A conformal image of the disc, of degree 13 and with twofold symmetry

The region is the image of |z| < 1 under f = z + z³/3 + 2z⁵/15 + z⁷/21 + z⁹/27 + z¹¹/33 + z¹³/39. Bound the lowest eigenvalue λ of the continuum −∇² with a hard wall.

Bounds are rounded outwards (lower ones down, upper ones up). Gaps and percentages come from the printed bounds.

Here f′ = 1 + z² + 2z⁴/3 + z⁶/3 + z⁸/3 + z¹⁰/3 + z¹²/3. As (1 − z²)f′ = 1 − z⁴/3 − z⁶/3 − z¹⁴/3 has a positive real part, f is close-to-convex and so one-to-one (Kaplan). Pulled back to the disc, with z = r exp(iθ), the problem is −∇²ψ = λ|f′|²ψ. The area is π(1 + 1/3 + 4/45 + 1/63 + 1/81 + 1/99 + 1/117) ≤ 1.46909π, so with j = 2.4048255…, Faber–Krahn gives λ ≥ j²/1.46909 ≥ 3.936. The trial state 1 − r² gives λ ≤ 1/(1/6 + 1/60 + 2/945 + 1/4536 + 1/8910 + 1/15444 + 1/24570) ≤ 5.380. The torsion function solves −∇²w₁ = |f′|² term by term:

source | term of w₁ | ∫source×w₁/π
1 | (1 − r²)/4 | 0.150705
r⁴ | (1 − r⁶)/36 | 0.026712
4r⁸/9 | (1 − r¹⁰)/225 | 0.004901
r¹²/9 | (1 − r¹⁴)/1764 | 0.000669
r¹⁶/9 | (1 − r¹⁸)/2916 | 0.000422
r²⁰/9 | (1 − r²²)/4356 | 0.000290
r²⁴/9 | (1 − r²⁶)/6084 | 0.000212
2r² × cos 2θ | (r² − r⁴)/6 × cos 2θ | 0.018702
4r⁶/3 × cos 2θ | (r² − r⁸)/45 × cos 2θ | 0.005179
4r¹⁰/9 × cos 2θ | (r² − r¹²)/315 × cos 2θ | 0.000947
2r¹⁴/9 × cos 2θ | (r² − r¹⁶)/1134 × cos 2θ | 0.000299
2r¹⁸/9 × cos 2θ | (r² − r²⁰)/1782 × cos 2θ | 0.000206
2r²²/9 × cos 2θ | (r² − r²⁴)/2574 × cos 2θ | 0.000151
4r⁴/3 × cos 4θ | (r⁴ − r⁶)/15 × cos 4θ | 0.002140
2r⁸/3 × cos 4θ | (r⁴ − r¹⁰)/126 × cos 4θ | 0.000589
4r¹²/9 × cos 4θ | (r⁴ − r¹⁴)/405 × cos 4θ | 0.000249
2r¹⁶/9 × cos 4θ | (r⁴ − r¹⁸)/1386 × cos 4θ | 0.000086
2r²⁰/9 × cos 4θ | (r⁴ − r²²)/2106 × cos 4θ | 0.000063
2r⁶/3 × cos 6θ | (r⁶ − r⁸)/42 × cos 6θ | 0.000285
2r¹⁰/3 × cos 6θ | (r⁶ − r¹²)/162 × cos 6θ | 0.000182
4r¹⁴/9 × cos 6θ | (r⁶ − r¹⁶)/495 × cos 6θ | 0.000084
2r¹⁸/9 × cos 6θ | (r⁶ − r²⁰)/1638 × cos 6θ | 0.000031
2r⁸/3 × cos 8θ | (r⁸ − r¹⁰)/54 × cos 8θ | 0.000138
2r¹²/3 × cos 8θ | (r⁸ − r¹⁴)/198 × cos 8θ | 0.000096
4r¹⁶/9 × cos 8θ | (r⁸ − r¹⁸)/585 × cos 8θ | 0.000047
2r¹⁰/3 × cos 10θ | (r¹⁰ − r¹²)/66 × cos 10θ | 0.000066
2r¹⁴/3 × cos 10θ | (r¹⁰ − r¹⁶)/234 × cos 10θ | 0.000048
2r¹²/3 × cos 12θ | (r¹² − r¹⁴)/78 × cos 12θ | 0.000023

The last column adds up to m₁ ≤ 0.21353. The disc with the same torsional rigidity πm₁ has a lower level (Kohler-Jobin), so λ ≥ j²/√(8m₁) ≥ 4.4247. Iterate −∇²wₙ₊₁ = |f′|²wₙ exactly, with mₙ = ∫|f′|²wₙ/π and m₀ = area/π. Then wₙ has the energy m₂ₙ₋₁/m₂ₙ, an upper bound, and the variance m₂ₙ₋₂/m₂ₙ − (m₂ₙ₋₁/m₂ₙ)². From below, Payne–Rayner's (∫ψ)² ≥ (4π/λ)∫ψ² gives λ²ⁿ⁺¹ ≥ 4/m₂ₙ, and Temple can use λ₂ ≥ 7.87, twice Faber–Krahn's bound (Krahn–Szegő).

n | m₂ₙ₋₁ | m₂ₙ | variance | Payne–Rayner | Temple | upper | Temple's gap/upper | time so far
1 | 0.213522 | 0.0411120 | 8.76 | 4.5993 | 1.920 | 5.194 | 63% | 9 ms
2 | 0.00819093 | 0.00164443 | 0.19 | 4.7556 | 4.915 | 4.9811 | 1.3% | 70 ms
3 | 0.000330875 | 6.66234×10⁻⁵ | 0.018 | 4.8154 | 4.9601 | 4.96635 | 0.13% | 0.2 s

The best mixtures of the first two, three and four iterates put λ in [4.931, 4.971], [4.96357, 4.96446] and [4.964405, 4.964408]. Against the last upper bound, Faber–Krahn is 21% too low, and Kohler-Jobin 11%.